The ground-state spin of spins 3/2 on an octagonal bipyramid

All 10 sites have spin s = 3/2. H = Σ J Sᵢ·Sⱼ over 24 bonds:
J = 1 on the path 1–2–…–9, 1–8, 1–9, 1–10, 2–9, 2–10, 3–9, 3–10, 4–9, 4–10, 5–9, 5–10, 6–9, 6–10, 7–9, 7–10, 8–10
Without diagonalizing, which total spin from 0 to 15 has the least energy E(S)? M is the total Sᶻ.

Bounds are rounded outwards (lower ones down, upper ones up). Differences and the percentage come from the printed bounds.

Lieb–Mattis fails on the loop 1–2–9–1, with its 3 antiferromagnetic bonds. A best collinear state turns 2, 4, 6, 8 down and frustrates 1–9, 1–10, 3–9, 3–10, 5–9, 5–10, 7–9, 7–10, for an energy −54 + 2×18 = −18 and |M| = 3. Others tie with it at |M| = 0, 6 and 9.

S(A) sums the spins on the sites A, and a ⊗ b → c gives the sizes of two spins and of their sum. In a coupled state Sᵢ acts as gᵢS(A) (projection theorem), with g = 1 at first. Joining A to B adds the energy K times the product S(A)·S(B), where K = Σ J gᵢgⱼ over the bonds between them:
  Align S(1,3,5,7) to 6: g = 1/4.
  Align S(2,4,6,8) to 6: g = 1/4.
  Align S(9,10) to 3: g = 1/2.
  S(1,3,5,7) with S(2,4,6,8), 6 ⊗ 6 → 5: product (30 − 42 − 42)/2 = −27, K = 8×1×(1/4)×(1/4) = 0.5, energy −13.5; g scales by 1/2 and 1/2.
  S(1…8) with S(9,10), 5 ⊗ 3 → 2: product (6 − 30 − 12)/2 = −18, K = 16×1×(1/8)×(1/2) = 1, energy −18.
So min E ≤ −13.5 − 18 = −31.5, with S = 2. A matrix-product state certifies E(2) ≤ −32.687. Any sector with a lower bound above that is out.

Split H − 4M into solvable pieces and their symmetry images, whose minima add up to a lower bound. M′ is a piece's own M:
  (1/3) S₁·S₂ − M′ is least at 3/2 ⊗ 3/2 → 2: (1/3)×(−3/4) − 1×2 = −9/4; likewise S₁·S₈, S₂·S₃, S₃·S₄, S₄·S₅, S₅·S₆, S₆·S₇ and S₇·S₈
  (1/6) S(1,2,9)² − (1/2)M′ is least at spin 1/2: (1/6)×(3/4) − (1/2)×(1/2) = −1/8 [16 images]
  (1/3) S(9,10)·S(1…8) is least at 3 ⊗ 12 → 9: (1/3)×(−39) = −13
Bonds in several pieces get their full J: 3×1/3 = 1 on 1–2, 1–9 (and bonds equivalent by symmetry). The pieces' fields total 2×1 + 4×1/2 = 4 on 1…8; 8×1/2 = 4 on 9, 10. Subtract the squares' s(s+1) terms, 30. The sum is −8×9/4 − 16×1/8 − 13 − 30 = −63, so at M = S, E(S) ≥ −63 + 4S. That reaches −32.687 at S ≈ 7.58, and excludes S ≥ 8.

A moment bound minimizes ⟨H⟩ requiring only ⟨O†O⟩ ≥ 0 for spin polynomials O of a given degree (at degree 3, scalars and vectors on connected sites), and that S² acts as S(S+1) in the moments used. Optimality adds two facts about a sector's lowest state: ⟨[H, Sᵢ·Sⱼ×Sₖ]⟩ = 0, and ⟨[O, [H, O]]⟩ ≥ 0 for O = Σ c Sᵢ·Sⱼ. Certified bounds on E(S) (costs are for S = 2), with a dash where one wasn't run:
S | multiplets | degree 1 (6 moments, <0.1 s) ≥ | degree 2 (76, <0.1 s) ≥ | + optimality (76, 0.2 s) ≥ | + degree 3 (509, 2 s) ≥ | trial ≤
0 | 4269 | −41.251 | −31.923 | – | – | –
1 | 11,925 | −43.489 | −32.792 | −32.693 | −32.455 | −32.402
2 | 17,225 | −44.494 | −33.123 | −33.022 | −32.749 | −32.687
3 | 19,425 | −44.959 | −32.928 | −32.831 | −32.529 | −32.464
4 | 18,657 | −44.911 | −32.215 | – | – | –
5 | 15,753 | −44.357 | −30.989 | – | – | –
6 | 11,845 | −43.300 | −29.252 | – | – | –
7 | 7965 | −41.742 | −27.007 | – | – | –
The spins not listed are already excluded.

Degree 1 removes none; degree 2 removes S = 0 and 4 to 7; optimality removes none; degree 3 removes S = 1 and 3. E(2) is enclosed to 0.062 (0.19% of 32.687). So the ground state has S = 2, and not the collinear 0, 3, 6 or 9. The lowest level of another spin lies between −32.529 + 32.687 = 0.158 and −32.464 + 32.749 = 0.285 higher. In H − hM, no higher spin crosses before h = 0.158.

Uncertified mean ⟨Sᶻᵢ⟩ at M = S = 2 in the last relaxation (trial state in brackets): 0.50 (0.50) on {1…8}, −1.00 (−1.00) on {9,10}.